The one-dimensional soft-Coulomb model of H₄⁺

Three electrons on a continuous line repel by w(r) = 1/√(r² + 0.5625), in atomic units. Fixed nuclei of charges 1, 1, 1 and 1 at x = −4.5, −2, 0.5 and 4.5 attract each with v(x) = −1/√((x + 4.5)² + 0.5625) − 1/√((x + 2)² + 0.5625) − 1/√((x − 0.5)² + 0.5625) − 1/√((x − 4.5)² + 0.5625). E is the lowest doublet. Nuclear repulsion is not included.

Bounds, including those on v, orbital energies and Onsager's cost, are rounded outwards (lower ones down, upper ones up). Gaps and the percentage recovered come from the printed numbers.

Cutting the line at ±11 with Neumann conditions can only lower E, and v ≥ −0.415 outside. With one, two or three electrons out there, their repulsion dropped and the rest bounded as below, the energy is at least −3.298 − 0.415 = −3.713, −1.916 − 2 × 0.415 = −2.746 or −3 × 0.415 = −1.245. So a lower bound for |x| < 11 holds on the whole line, up to −3.713.

At the nuclei, v(−4.5) = −4/3 − 1/√6.8125 − 1/√25.5625 − 1/√81.5625 = −2.025, v(−2) = −1/√6.8125 − 4/3 − 1/√6.8125 − 1/√42.8125 = −2.252, v(0.5) = −1/√25.5625 − 1/√6.8125 − 4/3 − 1/√16.5625 = −2.160 and v(4.5) = −1/√81.5625 − 1/√42.8125 − 1/√16.5625 − 4/3 = −1.843. Inside the cuts, orbitals 1 to 4 have energies of at least −1.916, −1.668, −1.433, −1.349. Dropping w gives E ≥ −2 × 1.916 − 1.668 = −5.500.

Onsager: w is positive definite, so the three electrons with countercharges 0.6, 0.8, 0.7 and 0.5 at −4.5, −2, 0.5 and 4.5 have energy ≥ 0, self-terms included. In place of their repulsion, v becomes −0.4/√((x + 4.5)² + 0.5625) − 0.2/√((x + 2)² + 0.5625) − 0.3/√((x − 0.5)² + 0.5625) − 0.5/√((x − 4.5)² + 0.5625), at a cost of ½(3 + 0.6² + 0.8² + 0.7² + 0.5²)w(0) + 1.04w(2.5) + 0.35w(4) + 0.42w(5) + 0.4w(6.5) + 0.3w(9) ≤ 3.822. The new levels inside the cuts give E ≥ −2 × 0.569 − 0.522 − 3.822 = −5.482, recovering 2% of w's effect (about 1.19).

A preliminary trial state gives E ≤ −4.31. Bazley's inequality w ≥ P[P(w + c)⁻¹P]⁻¹P − c holds for any projection P and shift c > 0. If P keeps the orbital products with energy under the cutoff −4.31 + 3c, all others stay at or above −4.31, and a finite matrix gives the bound. Projected singly, the pairs in the orbitals (1,1,2), even or odd under exchange, would trade means for harmonic means:
pair | number | ⟨w⟩ | 1/⟨1/(w + 0.1)⟩ − 0.1
(1,1) even | 1 | 0.717 | 0.568
(1,2) odd | 1.5 | 0.541 − 0.178 ≈ 0.363 | 0.317
(1,2) even | 0.5 | 0.541 + 0.178 ≈ 0.719 | 0.572
First order is about −5.500 + 0.717 + 1.5 × 0.363 + 0.5 × 0.719 ≈ −3.879. The cutoff −4.01 keeps 46 doublets and gives −4.317. The best trial state's main configurations in the first eight orbitals have these uncertified weights.
orbitals | energy | in that matrix's lowest state | in the best trial state
(1,1,4) | −2 × 1.916 − 1.349 = −5.181 | 0.3445 | 0.3395
(1,1,3) | −2 × 1.916 − 1.433 = −5.265 | 0.2736 | 0.2671
(1,3,4) | −1.916 − 1.433 − 1.349 = −4.698 | 0.0927 | 0.0974
(1,1,2) | −2 × 1.916 − 1.668 = −5.500 | 0.0794 | 0.0741
(1,2,3) | −1.916 − 1.668 − 1.433 = −5.017 | 0.0568 | 0.0568
(2,2,4) | −2 × 1.668 − 1.349 = −4.685 | 0.0492 | 0.0525
(2,2,3) | −2 × 1.668 − 1.433 = −4.769 | 0.0449 | 0.0476
all others | – | 0.0589 | 0.0650

Rayleigh–Ritz with walls at ±11 gives upper bounds, and gaps are relative to w's effect, 1.19.
c | cutoff | Neumann states | lower | upper | gap | time
0.1 | −4.01 | 46 | −4.3169 | −4.3100 | 0.58% | 80 ms
0.3 | −3.41 | 112 | −4.3149 | −4.3122 | 0.23% | 0.12 s
0.7 | −2.21 | 380 | −4.31365 | −4.31290 | 0.063% | 0.28 s
1.5 | 0.19 | 1419 | −4.31325 | −4.31308 | 0.014% | 2.4 s
At the fixed cutoff −2.21, c = 0.035 gives −4.31447, c = 0.35 gives −4.31392, c = 0.7 gives −4.31365 and c = 0.77 gives only the omitted states' −2.21 − 3 × 0.77 = −4.52. Altogether −4.31325 ≤ E ≤ −4.31308.

Moving the four nuclei gives:
spacings | nuclear repulsion | that plus E
1.5, 1.5, 3 | 2w(1.5) + 2w(3) + w(4.5) + w(6) = 2.2239 | [−2.9961, −2.9942]
2, 2, 3.5 | 1.7742 | [−2.92620, −2.92533]
2.5, 2.5, 4 | 1.473326 | [−2.83993, −2.83975]
3, 3, 4.5 | 1.2590 | [−2.76294, −2.76262]
4, 4, 5.5 | 0.9749 | [−2.65322, −2.65312]
The total rises at each step outwards.